Building Bazley's bound for ¹A₁, ³B₂ and ¹B₂ in He₂H³⁺ (isosceles triangle with apex angle 150°, R = 1.25 bohr)

Two electrons move in the continuum around fixed nuclei: He(1) and He(2) are each a distance R from H, at an angle of 150°, where R = 1.25. In atomic units Ĥ = h₁ + h₂ + 1/r₁₂, with h = −∇²/2 − 2/r_He(1) − 1/r_H − 2/r_He(2). Energies omit the nuclear repulsion, 2·2/1.25 + 4/2.415 ≈ 4.856. The point group is C2v, with He(1) at (0, 1.21, −0.06), H at (0, 0, 0.26) and He(2) at (0, −1.21, −0.06). In each of the sectors ¹A₁ (totally symmetric), ³B₂ (transforming like y) and ¹B₂, the levels are E₀ ≤ E₁ ≤ …, with each multiplet counted once. Which configurations carry the lower bound on E₀?

Bounds are rounded outwards (lower ones down, upper ones up). Gaps and percentages come from the printed numbers.

The states of h below −0.95 are counted by the eigenvalues above 1 of its Birman–Schwinger kernel. Expanding that in 1518 Sturmians, with a bound on the rest, shows that eigenvalue number 15 is at most 0.976, so there are only 14: 7×a₁ + 3×b₂ + 3×b₁ + a₂. Gaussian orbitals |i⟩ approximate those, and 3×b₂ + 6×a₁ + 3×b₁ + a₂ more, marked °, allow for correlation. Bounds on their residuals prove h ≥ Σ eᵢ|i⟩⟨i| − 0.95(1 − P), where P projects on all 27. These are the main ones used below, with their radius about the centre of charge, their mean inverse distance from each kind of centre (which shows where they sit) and their e:

orbital | √⟨r²⟩ | ⟨1/r_He(1)⟩ | ⟨1/r_H⟩ | e
1a₁ | 1.20 | 1.12 | 1.13 | −3.924
1b₂ | 1.41 | 1.30 | 0.80 | −3.504
2a₁ | 1.50 | 0.88 | 1.18 | −2.225
3a₁ | 1.8 | 0.63 | 0.69 | −1.913
4a₁ | 2.5 | 0.49 | 0.52 | −1.552
2b₂ | 2.3 | 0.53 | 0.52 | −1.400
3b₂ | 3.0 | 0.48 | 0.42 | −1.340
4b₂° | 1.5 | 1.02 | 0.88 | −0.797
8a₁° | 2.4 | 0.80 | 0.80 | −0.724
6b₂° | 2.6 | 1.01 | 0.58 | −0.490
12a₁° | 2.6 | 0.96 | 1.07 | −0.216

Without repulsion a configuration has its bare energy, the sum of its e. A state with an electron outside P is only known to lie above −3.924 − 0.95 = −4.874, a ceiling on every bound from these orbitals. Bazley's projection restores part of the repulsion: by Cauchy–Schwarz, 1/r₁₂ is at least the operator that is (Q r₁₂ Q)⁻¹ on a set Q of configurations and 0 elsewhere, so that replacement lowers every level. A bound is set either by an eigenvalue of the matrix inside Q or by something left outside. Q starts from the lowest configuration. Each later step adds the lowest one outside if that holds the bound down, and otherwise the one that gains most at that step. The first few give a certificate: with their bare energies D on a diagonal and a rounded matrix M ≥ Q r₁₂ Q, completing squares in D + M⁻¹ − x leaves as many negative ones as there are eigenvalues below x. That is done with the exact M⁻¹ and shown rounded, without terms under 0.0005, and rounding M and x can leave it a little below the table's row for the same configurations. The conclusions use each table's last row, and not these short certificates.

¹A₁ has 13·14/2 (a₁⊗a₁) + 6·7/2 (b₂⊗b₂) + 6·7/2 (b₁⊗b₁) + 2·3/2 (a₂⊗a₂) = 136 configurations. From above, 256 correlated Gaussians give −7.1102, which leaves 0.7378 to recover from bare (1a₁)².

added to Q | its bare energy | bound set by | E₀ ≥ | recovered
(1a₁)² | −3.924 − 3.924 = −7.848 | Q's matrix | −7.193 | 88.8%
(1b₂)² | −3.504 − 3.504 = −7.008 | Q's matrix | −7.176 | 91.1%
1a₁ 4a₁ | −3.924 − 1.552 = −5.476 | Q's matrix | −7.167 | 92.3%
1a₁ 8a₁° | −3.924 − 0.724 = −4.648 | Q's matrix | −7.159 | 93.4%
1a₁ 2a₁ | −3.924 − 2.225 = −6.149 | Q's matrix | −7.153 | 94.2%
(2a₁)² | −2.225 − 2.225 = −4.450 | Q's matrix | −7.150 | 94.6%
1a₁ 3a₁ | −3.924 − 1.913 = −5.837 | Q's matrix | −7.148 | 94.9%
all 136 |  | Q's matrix | −7.128 | 97.6%

For the first three, with x = −7.169:

rows of M | rows of M⁻¹, to four decimals | diagonal of D + M⁻¹ − x
1.528  −0.554  −0.253 | 0.7536  0.2395  0.0742 | 0.0746
−0.554  1.747  −0.012 | 0.2395  0.6485  0.0262 | 0.8095
−0.253  −0.012  2.607 | 0.0742  0.0262  0.3909 | 2.0839

The quadratic form is about 2.084(v₃ + 0.036v₁ + 0.013v₂)² + 0.809(v₂ + 0.295v₁)² + 0.0016v₁². Outside Q nothing is below 1a₁ 2a₁ at −6.149, so E₀ ≥ −7.169, against the table's −7.167.

³B₂ has 13·6 (a₁⊗b₂) + 6·2 (b₁⊗a₂) = 90 configurations. From above, 256 correlated Gaussians give −6.9350, which leaves 0.4930 to recover from bare 1a₁ 1b₂.

added to Q | its bare energy | bound set by | E₀ ≥ | recovered
1a₁ 1b₂ | −3.924 − 3.504 = −7.428 | Q's matrix | −6.976 | 91.7%
1b₂ 2a₁ | −3.504 − 2.225 = −5.729 | Q's matrix | −6.960 | 94.9%
1b₂ 3a₁ | −3.504 − 1.913 = −5.417 | Q's matrix | −6.957 | 95.5%
1a₁ 3b₂ | −3.924 − 1.340 = −5.264 | Q's matrix | −6.954 | 96.1%
1a₁ 6b₂° | −3.924 − 0.490 = −4.414 | Q's matrix | −6.952 | 96.6%
1b₂ 4a₁ | −3.504 − 1.552 = −5.056 | Q's matrix | −6.951 | 96.8%
1a₁ 4b₂° | −3.924 − 0.797 = −4.721 | Q's matrix | −6.950 | 97.0%
all 90 |  | Q's matrix | −6.941 | 98.8%

For the first three, with x = −6.96:

rows of M | rows of M⁻¹, to four decimals | diagonal of D + M⁻¹ − x
2.22  −0.46  −0.22 | 0.4765  0.1032  0.0469 | 0.0085
−0.46  2.11  0.03 | 0.1032  0.4964  0.0036 | 1.7274
−0.22  0.03  2.17 | 0.0469  0.0036  0.4655 | 2.0085

The quadratic form is about 2.009(v₃ + 0.023v₁ + 0.002v₂)² + 1.727(v₂ + 0.060v₁)² + 0.0012v₁². Outside Q nothing is below 1a₁ 2b₂ at −5.324, so E₀ ≥ −6.96, against the table's −6.957.

¹B₂ has 13·6 (a₁⊗b₂) + 6·2 (b₁⊗a₂) = 90 configurations. From above, 256 correlated Gaussians give −6.3339, which leaves 1.0941 to recover from bare 1a₁ 1b₂.

added to Q | its bare energy | bound set by | E₀ ≥ | recovered
1a₁ 1b₂ | −3.924 − 3.504 = −7.428 | Q's matrix | −6.521 | 82.9%
1b₂ 2a₁ | −3.504 − 2.225 = −5.729 | Q's matrix | −6.504 | 84.5%
1a₁ 3b₂ | −3.924 − 1.340 = −5.264 | Q's matrix | −6.492 | 85.5%
1a₁ 6b₂° | −3.924 − 0.490 = −4.414 | Q's matrix | −6.478 | 86.8%
1b₂ 4a₁ | −3.504 − 1.552 = −5.056 | Q's matrix | −6.465 | 88.0%
1b₂ 8a₁° | −3.504 − 0.724 = −4.228 | Q's matrix | −6.451 | 89.3%
1b₂ 12a₁° | −3.504 − 0.216 = −3.720 | Q's matrix | −6.446 | 89.8%
all 90 |  | Q's matrix | −6.399 | 94.0%

For the first three, with x = −6.493:

rows of M | rows of M⁻¹, to four decimals | diagonal of D + M⁻¹ − x
1.103  −0.247  −0.246 | 0.9521  0.1358  0.0675 | 0.0171
−0.247  1.612  0.240 | 0.1358  0.6472  −0.0408 | 1.4112
−0.246  0.240  2.986 | 0.0675  −0.0408  0.3437 | 1.5727

The quadratic form is about 1.573(v₃ + 0.043v₁ − 0.026v₂)² + 1.410(v₂ + 0.098v₁)² + 0.0008v₁². Outside Q nothing is below 1b₂ 3a₁ at −5.417, so E₀ ≥ −6.493, against the table's −6.492.

Taking out of the full Q every configuration with an orbital of one symmetry lowers the bounds by:

orbitals | ¹A₁ | ³B₂ | ¹B₂
a₁ | 0.720 (to bare (1a₁)²) | 0.487 (to bare 1a₁ 1b₂) | 1.029 (to bare 1a₁ 1b₂)
b₂ | 0.018 | 0.487 (to bare 1a₁ 1b₂) | 1.029 (to bare 1a₁ 1b₂)
b₁ | 0.005 | 0.001 | 0.011
a₂ | 0.001 | 0.001 | 0.011

The full bounds took 11 s. In the vector that attains each (uncertified), the slack comes from the projected repulsion and from replacing h by e. Those two parts reach from the unrounded bound up to that vector's own true energy, and so need not add up to the gap to the Gaussians' upper bound. That gap is also given relative to the ionization energy (the ion's ground energy, from a separate trial function, less this level's upper bound: −3.923 + 7.110 = 3.187 for ¹A₁, −3.923 + 6.935 = 3.012 for ³B₂, −3.923 + 6.333 = 2.410 for ¹B₂).

sector | leading weights | true − projected repulsion | ⟨h₁ + h₂⟩ − bare | gap
¹A₁ | (1a₁)² 0.895, (1b₂)² 0.095, 1a₁ 2a₁ 0.0042 | 0.6373 − 0.6203 = 0.0170 | 0.0038 | 0.0178 (0.56%)
³B₂ | 1a₁ 1b₂ 0.993, 1b₂ 2a₁ 0.0045, 1b₂ 3a₁ 0.00068 | 0.4771 − 0.4748 = 0.0023 | 0.0038 | 0.0060 (0.20%)
¹B₂ | 1a₁ 1b₂ 0.965, 1b₂ 2a₁ 0.016, 1a₁ 3b₂ 0.0068 | 1.0206 − 0.9529 = 0.0677 | 0.0083 | 0.0651 (2.7%)